Hydrogen in a hard sphere with a square-planar field

In atomic units and without spin, H = ½p² − 1/r + 0.007(x⁴ − 6x²y² + y⁴) in the continuum ball r < 4, with ψ = 0 at its wall. Enclose E, the lowest level with L_z ≡ 0 mod 4, even parity in y and odd parity in z. Levels are counted within that sector.

Bounds are rounded outwards (lower ones and floors down, upper ones up). Gaps come from the printed numbers.

Split off U = 0.007(x⁴ − 6x²y² + y⁴), which is at least −1.792 in the ball. The rest separates, and local energies bound its first levels:
level | orbital (m) | at least | with U = −1.792
1 | 2p (0) | 0.1435 | −1.6485
2 | 4f (0) | 1.1430 | −0.6490
3 | 3p (0) | 1.2615 | −0.5305
4 | 6h (0) | 2.3869 | 0.5949
5 | 6h (4) | 2.3869 | 0.5949
6 | 5f (0) | 2.9223 | 1.1303
7 | 4p (0) | 3.0339 | 1.2419

Try f = r(4 − r)Y(1, 0), where Y(ℓ, m) are normalized spherical harmonics with Condon–Shortley signs, taken real and going as cos mφ.
  (x⁴ − 6x²y² + y⁴)Y(1, 0) = r⁴[(8√1155/1155)Y(5, 4)], and ⟨r⁴⟩ = 1792/33.
With ⟨½p²⟩ = 21/32 and ⟨1/r⟩ = 7/16, E ≤ 0.65625 − 0.4375 ≤ 0.2188, and the variance is 0.1846. Temple's bound E ≥ ⟨H⟩ − variance/(ρ − ⟨H⟩) needs a floor ρ under level 2 but above ⟨H⟩, and −0.6490 is too low.

To raise it, replace U by sU − 1.792(1 − s), so that every level rises with s. A floor ρ for one level then stays valid at larger s. There, each negative root of (H − ρ)v = μ(H − ρ)²v in a basis gives a floor ρ + 1/μ for one of the levels below (Lehmann). With 100 polynomials, and each s chosen beforehand from their Ritz values:
s | floor used | new floors, from level 1 | seconds, given the matrices
0.05 | 1.2419 for level 7 | −1.5589, −0.5595, −0.4410, 0.6784, 0.6905, 1.2200 | 0.004
0.3 | 1.2200 for level 6 | −1.1112, −0.1137, 0.0062, 1.0941, 1.1669 | 0.004
0.9 | 1.0941 for level 4 | −0.0383, 0.9414, 1.0751 | 0.003
0.95 | 1.0751 for level 3 | 0.0510, 1.0283 | 0.003
With ρ = 1.0283 as the floor for level 2, the single function f gives E ≥ 0.21875 − 0.1846/0.8096 ≥ −0.01. Four orthogonal functions, each normalized, do better:
function | row of H | row of H² | coefficient
r(4 − r)Y(1, 0) | 0.21875, 0.31468, 0.11699, 0 | 0.232438, 0.947840, 0.438729, 0.251039 | 100
r(4 − r)(r − 5/2)Y(1, 0) | 0.31468, 1.48125, 0.13594, 0.06863 | 0.947840, 4.523189, 0.883579, 1.032101 | −19
r⁵(4 − r)Y(5, 4) | 0.11699, 0.13594, 2.96875, 1.58867 | 0.438729, 0.883579, 15.874867, 31.591318 | −4
r⁵(4 − r)(r − 13/4)Y(5, 4) | 0, 0.06863, 1.58867, 6.85176 | 0.251039, 1.032101, 31.591318, 108.273531 | 1
That mixture has ⟨H⟩ ≈ 1492.55259/10378 ≈ 0.14382, ⟨H²⟩ ≈ 259.308858/10378 ≈ 0.024986 and variance 0.00430, so 0.1389 ≤ E ≤ 0.1439.

Lehmann's lower bound is Temple's for the best mixture. Here it and Ritz's upper bound use polynomials in r, x, y and z that vanish at the wall, and Δ ≈ 0.975 is the distance to level 2.
degree | functions | Lehmann from 1.0283 | Ritz | gap/Δ | seconds, given the matrices
2 | 1 | −0.01 | 0.22 | 0.24 | 0.003
3 | 2 | 0.133 | 0.145 | 0.012 | 0.002
4 | 4 | 0.1359 | 0.1436 | 0.0079 | 0.003
5 | 6 | 0.1373 | 0.1436 | 0.0065 | 0.002
6 | 10 | 0.1381 | 0.1411 | 0.0031 | 0.003
8 | 20 | 0.140292 | 0.140384 | 9.4e-5 | 0.003
10 | 35 | 0.140321 | 0.140373 | 5.3e-5 | 0.003
12 | 56 | 0.14036875 | 0.14036914 | 4.0e-7 | 0.004
The first floor, −0.6490, is below E itself.

The best function has ⟨x⁴ − 6x²y² + y⁴⟩ ≈ −0.930 (f has 0), and its largest weights are 0.9985 on Y(1, 0), 0.0014 on Y(5, 4), 4.7e-5 on Y(3, 0), 5.1e-6 on Y(5, 0) and 2.5e-6 on Y(9, 8) (uncertified).

Scaling the applied field:
factor | steps in s | level 2's floor before | after | lower | upper
0.1 | 1 | 0.9638 | 1.0623 | 0.143496 | 0.143497
0.3 | 1 | 0.6054 | 1.1407 | 0.143249 | 0.143251
0.7 | 2 | −0.1114 | 1.1298 | 0.142003 | 0.142004
1 | 4 | −0.6490 | 1.0283 | 0.140368 | 0.140370
1.3 | 5 | −1.1866 | 1.0936 | 0.138073 | 0.138074